A lower bound worked in full for dichlorine monoxide (Cl₂O) with Cl1–O–Cl2 at 150°, (4e, 4o)

The model geometry is C2v, with these bond lengths in Å: each Cl–O 1.71. Angle: Cl1–O–Cl2 112°. From there the angle Cl1–O–Cl2 is set to 150°. H is the Coulomb Hamiltonian of 4 electrons in the 4 natural orbitals of a ¹A₁ CASSCF/cc-pVDZ solution, with 19 inner orbitals (8 a₁, 2 a₂, 3 b₁, 6 b₂) kept full.

Orbitals (C2v labels; main atomic weights):
1 (b₂): σ(Cl–O); O 2p 50%, Cl 3p 49%
2 (a₁): nonbonding; O 2p 65%, Cl 3p 31%
3 (a₁): σ*(Cl–O); Cl 3p 60%, O 2p 22%
4 (b₂): σ*(Cl–O); Cl 3p 49%, O 2p 43%

With E_pq = Σ_σ a†_pσ a_qσ, and leaving out the constant energy of the nuclei and inner orbitals, H = Σ h_pq E_pq + ½ Σ (pq|rs)(E_pq E_rs − δ_qr E_ps). The integrals below, rounded to whole millihartrees (mEh), define this finite model, whose lower bounds say nothing about the continuum. Those not related to them by permutation symmetry are zero.
h₁₁ = −2085, h₂₂ = −2106, h₃₃ = −1607, h₄₄ = −1553, h₁₄ = −416, h₂₃ = −421
(11|11) = 489, (22|22) = 565, (33|33) = 511, (44|44) = 581, (11|22) = 483, (11|33) = 461, (11|44) = 516, (22|33) = 518, (22|44) = 522, (33|44) = 501
(12|12) = 67, (13|13) = 66, (14|14) = 154, (23|23) = 158, (24|24) = 40, (34|34) = 91
(11|14) = 122, (11|23) = 99, (12|13) = −38, (12|24) = −12, (12|34) = 73, (13|24) = 47, (13|34) = −50, (14|22) = 144, (14|23) = 128, (14|33) = 102, (14|44) = 169, (22|23) = 175, (23|33) = 137, (23|44) = 139, (24|34) = −21

Enclose its lowest singlet energy E by a trial state and a certificate short enough to check.

Energy bounds are rounded outwards (lower ones down, upper ones up), and floors on eigenvalues and the certificate's constant are rounded down. Gaps come from the printed energies.

The determinant Φ with occupations |2200⟩ has E₀ = 2h₁₁ + 2h₂₂ + (11|11) + (22|22) + 4(11|22) − 2(12|12) = −5530. These orthogonal functions have its spin:
E₃₂E₄₁Φ, with squared norm 4 and coupling to Φ −2(13|24) + 4(14|23) = 418
E₃₂²Φ/2, with coupling to Φ (23|23) = 158, lies −2h₂₂ + 2h₃₃ − (22|22) + (33|33) − 4(11|22) + 4(11|33) + 2(12|12) − 2(13|13) = 858 above it
E₄₁²Φ/2, with coupling to Φ (14|14) = 154
E₃₁²Φ/2, with coupling to Φ (13|13) = 66
E₃₁²E₄₂²Φ/4, with coupling to Φ 0
On Φ and these, H − E₀ has the lower triangle [0; 418, 5440; 158, 366, 858; 154, 366, 0, 1366; 66, −240, 67, 91, 936; 0, 418, 154, 158, 40, 2124]. The coefficients 1, −0.06, −0.15, −0.09, −0.06, 0.03 give E ≤ −5530 − 70.8516/1.0495 ≤ −5597.50. Full CI, which is numerically exact, gives E ≤ −5610.386, so the correlation energy E₀ − E is 80.386 mEh.

On 4 electrons, H is a sum over pairs of K = (h + h′)/3 + v, where h and h′ act on the pair's two electrons and v is their repulsion. A singlet has on average 3 singlet and 3 triplet pairs. Each costs at least K's lowest eigenvalue for its spin (the D condition). The normalized pair 11 has 2×(−2085)/3 + 489 = −901.0, and 12 has (−2085 − 2106)/3 + 483 ± 67. Here are K's blocks, as rounded lower triangles, each with a floor on its eigenvalues that was proved by exact elimination.
Singlet 11, 14, 22, 23, 33, 44: [−901.0; −23.6, −542.7; 67.0, −17.0, −839.0; −53.7, 120.0, 49.0, −561.7; 66.0, −70.7, 158.0, −4.7, −560.3; 154.0, 42.9, 40.0, −29.7, 91.0, −454.3] ≥ −982.4
Singlet 12, 13, 24, 34: [−847.0; −79.3, −703.7; −6.7, 201.0, −657.7; 175.0, −86.7, −22.3, −461.3] ≥ −939.8
Triplet 12, 13, 24, 34: [−981.0; −3.3, −835.7; −17.3, −55.0, −737.7; −81.0, −13.3, 19.7, −643.3] ≥ −1000.6
Triplet 14, 23: [−850.7; 26.0, −877.7] ≥ −893.5
So E ≥ −3×982.4 − 3×1000.6 = −5949.0, a gap of 421% of the correlation energy.

Holes give the Q condition. The full shell has the Fock elements F₁₁ = −2085 + 489 + 2×483 − 67 + 2×461 − 66 + 2×516 − 154 = 1037, F₂₂ = −2106 + 565 + 2×483 − 67 + 2×518 − 158 + 2×522 − 40 = 1240, F₃₃ = −1607 + 511 + 2×461 − 66 + 2×518 − 158 + 2×501 − 91 = 1549, F₄₄ = −1553 + 581 + 2×516 − 154 + 2×522 − 40 + 2×501 − 91 = 1821, F₁₄ = 429 and F₂₃ = 426, and the energy tr(h + F) = −1704. Its 4 holes have −F for h and the same repulsion, and form 3 singlet and 3 triplet pairs.
Singlet 11, 14, 22, 23, 33, 44: [−202.3; −29.7, −282.7; 67.0, −17.0, −261.7; −53.7, 120.0, 46.7, −253.7; 66.0, −70.7, 158.0, −7.1, −521.7; 154.0, 36.8, 40.0, −29.7, 91.0, −633.0] ≥ −723.8
Singlet 12, 13, 24, 34: [−209.0; −81.0, −335.0; −11.0, 201.0, −458.3; 175.0, −91.0, −24.0, −531.3] ≥ −630.6
Triplet 12, 13, 24, 34: [−343.0; −5.0, −467.0; −13.0, −55.0, −538.3; −81.0, −9.0, 18.0, −713.3] ≥ −731.6
Triplet 14, 23: [−590.7; 26.0, −569.7] ≥ −608.3
So E ≥ −1704 − 3×723.8 − 3×731.6 = −6070.2, a gap of 572%.

Subtracting squares first does better. Let γ_pq = ⟨E_pq⟩ and Γ_pq,rs = Σ_στ ⟨a†_pσ a†_qτ a_sτ a_rσ⟩ = Γ_qp,sr = Γ_rs,pq in a real state, so that ⟨H⟩ = Σ h_pq γ_pq + ½ Σ (pr|qs) Γ_pq,rs. ‖B‖² is ⟨B†B⟩ summed over any spin components, P†_pq = a†_p↑a†_q↓ + a†_q↑a†_p↓ (one term if p = q), and T†_pq creates a normalized triplet pair.
s₁ = ‖P†₁₂ − 0.67P†₁₃ + 0.17P†₃₄‖² = 2.9556 − 1.4489γ₁₁ − γ₂₂ − 0.4778γ₃₃ − 0.0289γ₄₄ + 0.2278γ₁₄ + 1.34γ₂₃ + Γ₁₂,₁₂ + Γ₁₂,₂₁ + 0.4489Γ₁₃,₁₃ + 0.4489Γ₁₃,₃₁ + 0.0289Γ₃₄,₃₄ + 0.0289Γ₃₄,₄₃ − 1.34Γ₁₂,₁₃ − 1.34Γ₁₂,₃₁ + 0.34Γ₁₂,₃₄ + 0.34Γ₁₂,₄₃ − 0.2278Γ₁₃,₃₄ − 0.2278Γ₁₃,₄₃
s₂ = ‖E₁₄ + 0.93E₂₃ + 0.28E₃₂ + 0.25E₄₁‖² = 0.0625γ₁₁ + 0.0784γ₂₂ + 0.8649γ₃₃ + γ₄₄ + 1.0625Γ₁₄,₄₁ + 0.9433Γ₂₃,₃₂ + 0.5Γ₁₁,₄₄ + 1.025Γ₁₂,₄₃ + 2Γ₁₃,₄₂ + 0.5208Γ₂₂,₃₃
s₃ = ‖P†₁₁ + 0.52P†₂₂ + 0.19P†₄₄ + 0.14P†₃₃‖² = 1.3261 − γ₁₁ − 0.2704γ₂₂ − 0.0196γ₃₃ − 0.0361γ₄₄ + 0.5Γ₁₁,₁₁ + 0.1352Γ₂₂,₂₂ + 0.0098Γ₃₃,₃₃ + 0.01805Γ₄₄,₄₄ + 0.52Γ₁₁,₂₂ + 0.14Γ₁₁,₃₃ + 0.19Γ₁₁,₄₄ + 0.0728Γ₂₂,₃₃ + 0.0988Γ₂₂,₄₄ + 0.0266Γ₃₃,₄₄
s₄ = ‖T†₁₃ + 0.73T†₂₄ − 0.14T†₁₂‖² = 4.6575 − 1.5294γ₁₁ − 0.82875γ₂₂ − 1.5γ₃₃ − 0.79935γ₄₄ − 0.3066γ₁₄ + 0.42γ₂₃ + 0.0098Γ₁₂,₁₂ − 0.0098Γ₁₂,₂₁ + 0.5Γ₁₃,₁₃ − 0.5Γ₁₃,₃₁ + 0.26645Γ₂₄,₂₄ − 0.26645Γ₂₄,₄₂ − 0.14Γ₁₂,₁₃ − 0.1022Γ₁₂,₂₄ + 0.14Γ₁₂,₃₁ + 0.1022Γ₁₂,₄₂ + 0.73Γ₁₃,₂₄ − 0.73Γ₁₃,₄₂
s₅ = ‖E₁₃ + 0.97E₂₄ − 0.12E₄₃ + 0.11E₃₁‖² = 0.0121γ₁₁ + 1.0144γ₃₃ + 0.9409γ₄₄ + 1.0121Γ₁₃,₃₁ + 0.9409Γ₂₄,₄₂ + 0.0144Γ₃₄,₄₃ + 0.22Γ₁₁,₃₃ + 0.2134Γ₁₂,₃₄ − 0.24Γ₁₃,₃₄ + 1.94Γ₁₄,₃₂ − 0.0264Γ₁₄,₃₃ − 0.2328Γ₂₃,₄₄
s₆ = ‖P†₂₃ − 0.82P†₁₁ + 0.35P†₂₂ + 0.3P†₁₄‖² = 2.9749 − 0.7624γ₁₁ − 1.1225γ₂₂ − γ₃₃ − 0.09γ₄₄ + 0.492γ₁₄ − 0.7γ₂₃ + 0.3362Γ₁₁,₁₁ + 0.09Γ₁₄,₁₄ + 0.09Γ₁₄,₄₁ + 0.06125Γ₂₂,₂₂ + Γ₂₃,₂₃ + Γ₂₃,₃₂ − 0.492Γ₁₁,₁₄ − 0.287Γ₁₁,₂₂ − 1.64Γ₁₁,₂₃ + 0.21Γ₁₄,₂₂ + 0.6Γ₁₄,₂₃ + 0.6Γ₁₄,₃₂ + 0.7Γ₂₂,₂₃
s₇ = ‖P†₁₄ − 0.41P†₂₃ − 0.26P†₂₂ − 0.25P†₁₁‖² = 2.4663 − 1.0625γ₁₁ − 0.2357γ₂₂ − 0.1681γ₃₃ − γ₄₄ + 0.5γ₁₄ − 0.2132γ₂₃ + 0.03125Γ₁₁,₁₁ + Γ₁₄,₁₄ + Γ₁₄,₄₁ + 0.0338Γ₂₂,₂₂ + 0.1681Γ₂₃,₂₃ + 0.1681Γ₂₃,₃₂ − 0.5Γ₁₁,₁₄ + 0.065Γ₁₁,₂₂ + 0.205Γ₁₁,₂₃ − 0.52Γ₁₄,₂₂ − 0.82Γ₁₄,₂₃ − 0.82Γ₁₄,₃₂ + 0.2132Γ₂₂,₂₃
s₈ = ‖P†₂₂ − 0.54P†₁₁ + 0.18P†₃₃ − 0.05P†₄₄‖² = 1.3265 − 0.2916γ₁₁ − γ₂₂ − 0.0324γ₃₃ − 0.0025γ₄₄ + 0.1458Γ₁₁,₁₁ + 0.5Γ₂₂,₂₂ + 0.0162Γ₃₃,₃₃ + 0.00125Γ₄₄,₄₄ − 0.54Γ₁₁,₂₂ − 0.0972Γ₁₁,₃₃ + 0.027Γ₁₁,₄₄ + 0.18Γ₂₂,₃₃ − 0.05Γ₂₂,₄₄ − 0.009Γ₃₃,₄₄
s₉ = ‖P†₁₃ + 0.65P†₁₂ + 0.12P†₃₄‖² = 2.8738 − 1.4225γ₁₁ − 0.4225γ₂₂ − 1.0144γ₃₃ − 0.0144γ₄₄ − 0.24γ₁₄ − 1.3γ₂₃ + 0.4225Γ₁₂,₁₂ + 0.4225Γ₁₂,₂₁ + Γ₁₃,₁₃ + Γ₁₃,₃₁ + 0.0144Γ₃₄,₃₄ + 0.0144Γ₃₄,₄₃ + 1.3Γ₁₂,₁₃ + 1.3Γ₁₂,₃₁ + 0.156Γ₁₂,₃₄ + 0.156Γ₁₂,₄₃ + 0.24Γ₁₃,₃₄ + 0.24Γ₁₃,₄₃
s₁₀ = ‖E₂₃ − 0.95E₁₄ + 0.11E₃₂ − 0.06E₄₁‖² = 0.0036γ₁₁ + 0.0121γ₂₂ + γ₃₃ + 0.9025γ₄₄ + 0.9061Γ₁₄,₄₁ + 1.0121Γ₂₃,₃₂ + 0.114Γ₁₁,₄₄ − 0.329Γ₁₂,₄₃ − 1.9132Γ₁₃,₄₂ + 0.22Γ₂₂,₃₃

In ⟨H⟩ − 84.9s₁ − 181s₂ − 183s₃ − 156.6s₄ − 105s₅ − 48s₆ − 32s₇ − 40s₈ − 19.4s₉ − 3s₁₀, these coefficients change:
constant: −2.9556×84.9 − 1.3261×183 − 4.6575×156.6 − 2.9749×48 − 2.4663×32 − 1.3265×40 − 2.8738×19.4 ≥ −1553.5
γ₁₁: −2085 + 1.4489×84.9 − 0.0625×181 + 183 + 1.5294×156.6 − 0.0121×105 + 0.7624×48 + 1.0625×32 + 0.2916×40 + 1.4225×19.4 − 0.0036×3 ≈ −1442.22
γ₂₂: −2106 + 84.9 − 0.0784×181 + 0.2704×183 + 0.82875×156.6 + 1.1225×48 + 0.2357×32 + 40 + 0.4225×19.4 − 0.0121×3 ≈ −1746.44
γ₃₃: −1607 + 0.4778×84.9 − 0.8649×181 + 0.0196×183 + 1.5×156.6 − 1.0144×105 + 48 + 0.1681×32 + 0.0324×40 + 1.0144×19.4 − 3 ≈ −1519.65
γ₄₄: −1553 + 0.0289×84.9 − 181 + 0.0361×183 + 0.79935×156.6 − 0.9409×105 + 0.09×48 + 32 + 0.0025×40 + 0.0144×19.4 − 0.9025×3 ≈ −1664.56
γ₁₄: −832 − 0.2278×84.9 + 0.3066×156.6 − 0.492×48 − 0.5×32 + 0.24×19.4 ≈ −838.29
γ₂₃: −842 − 1.34×84.9 − 0.42×156.6 + 0.7×48 + 0.2132×32 + 1.3×19.4 ≈ −955.9
Γ₁₁,₁₁: 244.5 − 0.5×183 − 0.3362×48 − 0.03125×32 − 0.1458×40 ≈ 130.03
Γ₁₂,₁₂: 483 − 84.9 − 0.0098×156.6 − 0.4225×19.4 ≈ 388.37
Γ₁₂,₂₁: 67 − 84.9 + 0.0098×156.6 − 0.4225×19.4 ≈ −24.56
Γ₁₃,₁₃: 461 − 0.4489×84.9 − 0.5×156.6 − 19.4 ≈ 325.19
Γ₁₃,₃₁: 66 − 0.4489×84.9 + 0.5×156.6 − 1.0121×105 − 19.4 ≈ −19.48
Γ₁₄,₁₄: 516 − 0.09×48 − 32 = 479.68
Γ₁₄,₄₁: 154 − 1.0625×181 − 0.09×48 − 32 − 0.9061×3 ≈ −77.35
Γ₂₂,₂₂: 282.5 − 0.1352×183 − 0.06125×48 − 0.0338×32 − 0.5×40 ≈ 233.74
Γ₂₃,₂₃: 518 − 48 − 0.1681×32 ≈ 464.62
Γ₂₃,₃₂: 158 − 0.9433×181 − 48 − 0.1681×32 − 1.0121×3 ≈ −69.15
Γ₂₄,₂₄: 522 − 0.26645×156.6 ≈ 480.27
Γ₂₄,₄₂: 40 + 0.26645×156.6 − 0.9409×105 ≈ −17.07
Γ₃₃,₃₃: 255.5 − 0.0098×183 − 0.0162×40 ≈ 253.06
Γ₃₄,₃₄: 501 − 0.0289×84.9 − 0.0144×19.4 ≈ 498.27
Γ₃₄,₄₃: 91 − 0.0289×84.9 − 0.0144×105 − 0.0144×19.4 ≈ 86.76
Γ₄₄,₄₄: 290.5 − 0.01805×183 − 0.00125×40 ≈ 287.15
Γ₁₁,₁₄: 244 + 0.492×48 + 0.5×32 ≈ 283.62
Γ₁₁,₂₂: 67 − 0.52×183 + 0.287×48 − 0.065×32 + 0.54×40 ≈ 5.14
Γ₁₁,₂₃: −76 + 1.64×48 − 0.205×32 = −3.84
Γ₁₁,₃₃: 66 − 0.14×183 − 0.22×105 + 0.0972×40 ≈ 21.17
Γ₁₁,₄₄: 154 − 0.5×181 − 0.19×183 − 0.027×40 − 0.114×3 ≈ 27.31
Γ₁₂,₁₃: 198 + 1.34×84.9 + 0.14×156.6 − 1.3×19.4 = 308.47
Γ₁₂,₂₄: −24 + 0.1022×156.6 ≈ −8
Γ₁₂,₃₁: −76 + 1.34×84.9 − 0.14×156.6 − 1.3×19.4 ≈ −9.38
Γ₁₂,₃₄: 94 − 0.34×84.9 − 0.2134×105 − 0.156×19.4 ≈ 39.7
Γ₁₂,₄₂: 288 − 0.1022×156.6 ≈ 272
Γ₁₂,₄₃: 256 − 0.34×84.9 − 1.025×181 − 0.156×19.4 + 0.329×3 ≈ 39.57
Γ₁₃,₂₄: 146 − 0.73×156.6 ≈ 31.68
Γ₁₃,₃₄: −100 + 0.2278×84.9 + 0.24×105 − 0.24×19.4 ≈ −60.12
Γ₁₃,₄₂: 256 − 2×181 + 0.73×156.6 + 1.9132×3 ≈ 14.06
Γ₁₃,₄₃: 204 + 0.2278×84.9 − 0.24×19.4 ≈ 218.68
Γ₁₄,₂₂: −24 − 0.21×48 + 0.52×32 = −17.44
Γ₁₄,₂₃: 146 − 0.6×48 + 0.82×32 = 143.44
Γ₁₄,₃₂: 94 − 1.94×105 − 0.6×48 + 0.82×32 = −112.26
Γ₁₄,₃₃: −100 + 0.0264×105 ≈ −97.23
Γ₂₂,₂₃: 350 − 0.7×48 − 0.2132×32 ≈ 309.58
Γ₂₂,₃₃: 158 − 0.5208×181 − 0.0728×183 − 0.18×40 − 0.22×3 ≈ 42.55
Γ₂₂,₄₄: 40 − 0.0988×183 + 0.05×40 ≈ 23.92
Γ₂₃,₄₄: −42 + 0.2328×105 ≈ −17.56
Γ₃₃,₄₄: 91 − 0.0266×183 + 0.009×40 ≈ 86.49
Sharing each, unrounded, among its equal moments gives new integrals, and a new K.
Singlet 11, 14, 22, 23, 33, 44: [−701.42; 2.96, −633.27; 5.14, −12.33, −696.82; −2.72, 15.59, −6.40, −693.23; 21.17, −68.75, 42.55, −31.56, −506.98; 27.31, 41.42, 23.92, −12.41, 86.49, −535.42] ≥ −706.30
Singlet 12, 13, 24, 34: [−699.08; −9.77, −681.59; −7.71, 22.87, −673.80; 39.64, −60.43, −41.32, −476.38] ≥ −706.23
Triplet 12, 13, 24, 34: [−649.96; −0.39, −642.62; −0.28, 8.81, −639.66; 0.07, 0.31, 0.68, −649.89] ≥ −650.23
Triplet 14, 23: [−478.56; 127.85, −554.92] ≥ −650.18
So E ≥ −1553.5 − 3×706.30 − 3×650.23 = −5623.09, a gap of 16%, and with the short trial state −5623.09 ≤ E ≤ −5597.50.

What each square buys, with the weights optimized afresh each time:
square | E ≥ with those up to it | E ≥ with all but it
s₁ | −5876 | −5763.3
s₂ | −5789.6 | −5772.6
s₃ | −5731.4 | −5759.9
s₄ | −5698.1 | −5676.9
s₅ | −5676.5 | −5649.9
s₆ | −5649.7 | −5658.6
s₇ | −5634.8 | −5637.4
s₈ | −5632.0 | −5634.8
s₉ | −5622.1 | −5632.0
s₁₀ | −5621.9 | −5622.1

A semidefinite program over all squares of aa, a†a† and a†a (DQG) certifies −5613.29 (a gap of 3.6%, in 0.03 s). Adding T1 and T2′, the sums of two squares of cubic operators whose three-electron terms cancel, gives −5610.491 (a gap of 0.13%, in 0.08 s).